An electron in an island with two mirror planes and 11 facets

In nm, the crystal is cut out by z ≥ 0, x + z ≤ 5, y + z ≤ 4, x + y + z ≤ 6 and y + 2z ≤ 7, with their images under sign changes of x and y. Bound the lowest eigenvalue λ of the continuum −∇² with hard walls, and the confinement energy 38.1λ/m meV for an effective mass of m = 0.25 electron masses.

Bounds are rounded outwards (lower ones down, upper ones up). Gaps, percentages and energies in meV come from the printed bounds.

facet | copies | corners | area | distance from (0, 0, 2) | copies×area/distance
z = 0 | 1 | (−5, −1, 0), (−2, −4, 0), (2, −4, 0), (5, −1, 0), (5, 1, 0), (2, 4, 0), (−2, 4, 0), (−5, 1, 0) | 62 | 2 | 31
x + z = 5 | 2 | (5, −1, 0), (5, 1, 0), (2, 1, 3), (3/2, 0, 7/2), (2, −1, 3) | 13√2/2 | 3√2/2 | 26/3
y + z = 4 | 2 | (−2, 4, 0), (−2, 1, 3), (2, 1, 3), (2, 4, 0) | 12√2 | √2 | 24
x + y + z = 6 | 4 | (5, 1, 0), (2, 4, 0), (2, 1, 3) | 9√3/2 | 4√3/3 | 27/2
y + 2z = 7 | 2 | (−3/2, 0, 7/2), (3/2, 0, 7/2), (2, 1, 3), (−2, 1, 3) | 7√5/4 | 3√5/5 | 35/6

The volume is 124/3 + 13 + 16 + 24 + 7/2 = 587/6, and a ball of that volume has a lower level (Faber–Krahn), so λ ≥ 1.207. A trial state that is constant on scaled copies of the surface gives λ ≤ π²Σ(area/distance)/(3×volume) ≈ π²×83.000/(3×97.833), at most 2.792.

The section at height z has the area S = 62 − 24z + 2z² for 0 ≤ z ≤ 3 and 140 − 68z + 8z² for 3 ≤ z ≤ 7/2. By Faber–Krahn in the plane it costs at least V = (2.4048255…)²π/S, so the lowest level of −f″ + Vf is a lower bound. With each slab's least V, integrate −f″ + Vf = 1.52f downwards from f(7/2) = 0:

down to z | largest S | V ≥ | −f′/f
3.4 | 1.280 | 14.1 | 10.4
3.2 | 4.320 | 4.20 | 3.63
3 | 8.000 | 2.27 | 2.20
2.8 | 10.48 | 1.73 | 1.56
2.6 | 13.12 | 1.38 | 1.17
2.4 | 15.92 | 1.14 | 0.882
2.2 | 18.88 | 0.962 | 0.654
2 | 22.00 | 0.825 | 0.454
1.8 | 25.28 | 0.718 | 0.267
1.6 | 28.72 | 0.632 | 0.083
1.4 | 32.32 | 0.562 | −0.109
1.2 | 36.08 | 0.503 | −0.323
1 | 40.00 | 0.454 | −0.577
0.8 | 44.08 | 0.412 | −0.908
0.6 | 48.32 | 0.376 | −1.40
0.4 | 52.72 | 0.344 | −2.29
0.2 | 57.28 | 0.317 | −4.73
0 | 62.00 | 0.293 | −133

With no node, λ ≥ 1.52. Among states even under x → −x and y → −y, Liu's Crouzeix–Raviart bound (11048 faces) puts the first two levels above 1.67 and 3.07. Given the second, Lehmann–Goerisch turns each Ritz upper bound into a lower one, here with polynomials on 68 tetrahedra:

degree | functions | lower | upper | gap/upper | time
2 | 74 | 1.74 | 1.96 | 11% | 20 ms
3 | 266 | 1.8605 | 1.8690 | 0.45% | 30 ms
4 | 652 | 1.86511 | 1.86593 | 0.044% | 70 ms
6 | 2278 | 1.86556 | 1.86571 | 0.0080% | 0.5 s

With 1.86556 ≤ λ ≤ 1.86571, the energy is 284.311 to 284.335 meV, of which Faber–Krahn proves 65% and the slices 81%. The lowest level that is odd under x → −x lies in [2.6670, 2.6694], by the same method, so it is 122.11 to 122.51 meV higher. The lowest level that is odd under y → −y lies in [3.3741, 3.3802], by the same method, so it is 229.87 to 230.84 meV higher.